Certified bond orders and charges of an eight-site piece of the triangular lattice in the Hubbard model

The sites, with one orbital each, lie on a triangular grid:

 1
   2   3
 4       5   6
   7   8

The eight nearest-neighbour bonds are 1–2–3, 5–6, 7–8, 2–4, 3–5, 4–7 and 5–8. The Hamiltonian is H = −Σ tᵢⱼhᵢⱼ + U Σ nᵢ↑nᵢ↓, where hᵢⱼ = Σσ (c†ᵢσ cⱼσ + h.c.) hops along a bond. The hopping tᵢⱼ is 2 on 2–4 and 5–8, and 1 on the other bonds, with U = 4.

Consider the lowest state of this finite lattice model with four electrons and total spin S = Sᶻ = 0, or the equal mixture if there are several. We bound its expectation values of 11 local operators X, such as h₂₄, n₂, n₁↑n₁↓ and S₂·S₄. A bond's order is ⟨hᵢⱼ⟩/2.

Bounds are rounded outwards (lower ones down, upper ones up, after a tiny safety margin that can shift even round values). Ratios and percentages come from the printed numbers.

The one-electron levels are ±2.877, ±2.236, ±0.852 and 0 (twice), so four free electrons close a shell below a gap of 1.384. Site by site, the frontier orbitals are (0.22, 0.50, 0, 0.45, −0.50, −0.22, 0, −0.45) at −2.236 and (0.24, 0.21, 0.48, −0.27, 0.21, 0.24, −0.64, −0.27) at −0.852. A Lanczos vector of spin 0 over 784 determinants shows that the lowest singlet has ⟨H⟩ ≤ −8.2321, against −7.5826 for the best determinant found, a correlation energy of 0.6495. So that singlet's ⟨X⟩ lies between the least and greatest values over all moments that obey its ceiling on ⟨H⟩, make ⟨A†B⟩ a positive semidefinite matrix, and have ⟨A†Z⟩ = 0 for Z = Σnᵢ − 4 and the total Sᶻ and S⁺. They are also invariant under spin rotations and the symmetry (1↔6, 2↔5, 4↔8). A and B run over 1, cᵢσ, nᵢ, nᵢ↑nᵢ↓, cᵢ↑cᵢ↓ and the spins Sᵢ and the families below, together with adjoints, spin-rotated images and i ↔ j.

level | added | moments | ⟨H⟩ ≥ | room under the ceiling | room/correlation energy | seconds for all X
1 | nᵢ↓cᵢ↑ on the 8 sites | 164 | −8.7922 | 0.5601 | 86% | 0.9
2 | Sᶻᵢcⱼ↑ + S⁻ᵢcⱼ↓ on the 8 bonds; Sᶻᵢcₖ↑ + S⁻ᵢcₖ↓ on the 10 pairs i, k two bonds apart | 621 | −8.2936 | 0.0615 | 9.5% | 6.1
3 | c†ᵢσ cⱼσ′ and cᵢσ cⱼσ′ on the 8 bonds; c†ⱼ↓cᵢ↑cᵢ↓ on the 8 bonds; nᵢcⱼ↑ on the 8 bonds | 1423 | −8.2481 | 0.0160 | 2.5% | 43
4 | stationarity conditions, ⟨[H, A†B]⟩ = 0, true of any eigenstate, for A and B of the form cᵢ↑ or nᵢ↓cᵢ↑ | 1423 | −8.2458 | 0.0137 | 2.1% | 55

Each end of each interval on ⟨X⟩ has its own verified certificate.

X | free electrons | level 1 | level 2 | level 3 | level 4 | symmetry-averaged trial state
h₁₂ | 0.736 | [0.20, 1.22] | [0.69, 1.02] | [0.7981, 0.9554] | [0.8640, 0.8920] | 0.8843
h₂₃ | 0.578 | [0.11, 1.07] | [0.44, 0.78] | [0.519, 0.682] | [0.579, 0.622] | 0.596
h₂₄ | 1.656 | [0.79, 1.61] | [1.17, 1.45] | [1.263, 1.401] | [1.316, 1.357] | 1.349
h₄₇ | 0.486 | [0.22, 1.10] | [0.42, 0.77] | [0.495, 0.666] | [0.548, 0.603] | 0.566
h₂₄ − h₄₇ | 1.170 | [−0.19, 1.23] | [0.47, 0.96] | [0.629, 0.871] | [0.717, 0.805] | 0.783
n₂ | 0.916 | [0.45, 0.98] | [0.660, 0.850] | [0.7113, 0.8081] | [0.7554, 0.7694] | 0.7649
n₇ | 0.169 | [0.04, 0.97] | [0.15, 0.47] | [0.201, 0.356] | [0.248, 0.298] | 0.262
n₁↑n₁↓ | 0.006 | [−0.001, 0.067] | [−0.001, 0.015] | [0.0007, 0.0088] | [0.0033, 0.0051] | 0.0039
n₂↑n₂↓ | 0.210 | [−0.001, 0.171] | [0.051, 0.124] | [0.0714, 0.1090] | [0.0865, 0.0937] | 0.0921
S₂·S₄ | −0.257 | [−0.57, 0.57] | [−0.317, −0.181] | [−0.2857, −0.2194] | [−0.2620, −0.2434] | −0.2569
S₄·S₇ | −0.022 | [−0.57, 0.57] | [−0.094, 0.009] | [−0.0505, −0.0092] | [−0.0437, −0.0148] | −0.0252

Level 2 proves that ⟨h₂₄⟩ > ⟨h₄₇⟩. Subtracting level 4's intervals of h₂₄ and h₄₇ would give [0.713, 0.809], 1.09 times as wide as bounding the difference itself.

A worse trial state raises the ceiling. At level 3 the interval for h₄₇ then grows like this:

ceiling raised by | room | interval | width/√room
0 | 0.0160 | [0.495, 0.666] | 1.4
0.02 | 0.0360 | [0.451, 0.707] | 1.3
0.05 | 0.0660 | [0.403, 0.749] | 1.3
0.2 | 0.2160 | [0.248, 0.875] | 1.3

From the first row to the third, the width goes as the room to the power 0.50, near the ½ expected if the least energy at fixed ⟨X⟩ is quadratic in ⟨X⟩.